Onsager's bound for 75 ions in a round harmonic trap

75 classical point ions move in three dimensions: 50 of kind A (charge q = 1, stiffness s = 1) and 25 of kind B (charge q = 1, stiffness s = 8). A pair at distance r has the energy qq′/r, and the trap gives each particle qsρ²/2, where ρ is its distance from the centre. Enclose the lowest energy E₀.

Bounds are rounded outwards (lower ones down, upper ones up). Percentage gaps come from the printed bounds.

Onsager's idea is to smear each charge over a ball of radius a. By Newton's theorem that can only lower the repulsions, and it adds the self-energy 3q²/(5a). The result is a charged fluid, whose energy is convex in its density, so it can't lie below the fluid's equilibrium.

The fluid. A layer that encloses the charge y balances at ρ³ = y/s, and adds (3/2)(sy²)^(1/3) per unit charge, whose integral is 0.9(sy⁵)^(1/3). Stiffer kinds lie inside, with empty gaps between them.
kind | y | ρ | energy
B | 0 to 25 | 0 to 1.462 | 384.74
A | 25 to 75 | 2.924 to 4.217 | 1008.08
The total is 1392.82.

Smearing also raises a particle's trap energy by (3/10)qsa². The two costs are least at a³ = q/s, when the ball has the fluid's density, and then total 0.9q²/a. The table uses the unrounded a.
kind | a | cost each | cost in all
A | 1 | 0.9 | 45.00
B | 0.5 | 1.8 | 45.00
Subtracting 90.00 gives E₀ ≥ 1302.82.

The best of 158 numerical descents gives 1302.82 ≤ E₀ ≤ 1305.15. Its particles lie at these ρ:
kind | fluid | crystal | 2a | median distance to the nearest particle of any kind
A | 2.92–4.22 | 50 at 3.58–3.59 | 2.00 | 1.81
B | 0.00–1.46 | 2 at 0.33, 23 at 1.09–1.15 | 1.00 | 0.80

Overlapping balls account for 9.6% of the gap (uncertified, from unrounded values): 99 AA pairs within 2.00, the closest at 1.78 (0.3%) and 78 BB pairs within 1.00, the closest at 0.66 (9.3%). The rest is the smeared crystal's energy above the fluid's. Relative to the correlation energy, 87.67, by which the crystal undercuts the 1392.82 of the fluid, the gap is 2.7%. Other shapes, each at its best size, do no better:
smearing | lower bound | gap
hollow spheres | 1298.32 | 7.8%
Gaussian clouds | 1299.77 | 6.1%
balls of one radius, 0.669 | 1291.9 | 15%

By the virial theorem the trap holds a third of E₀, so in any ground state its energy is between 434.27 and 435.05.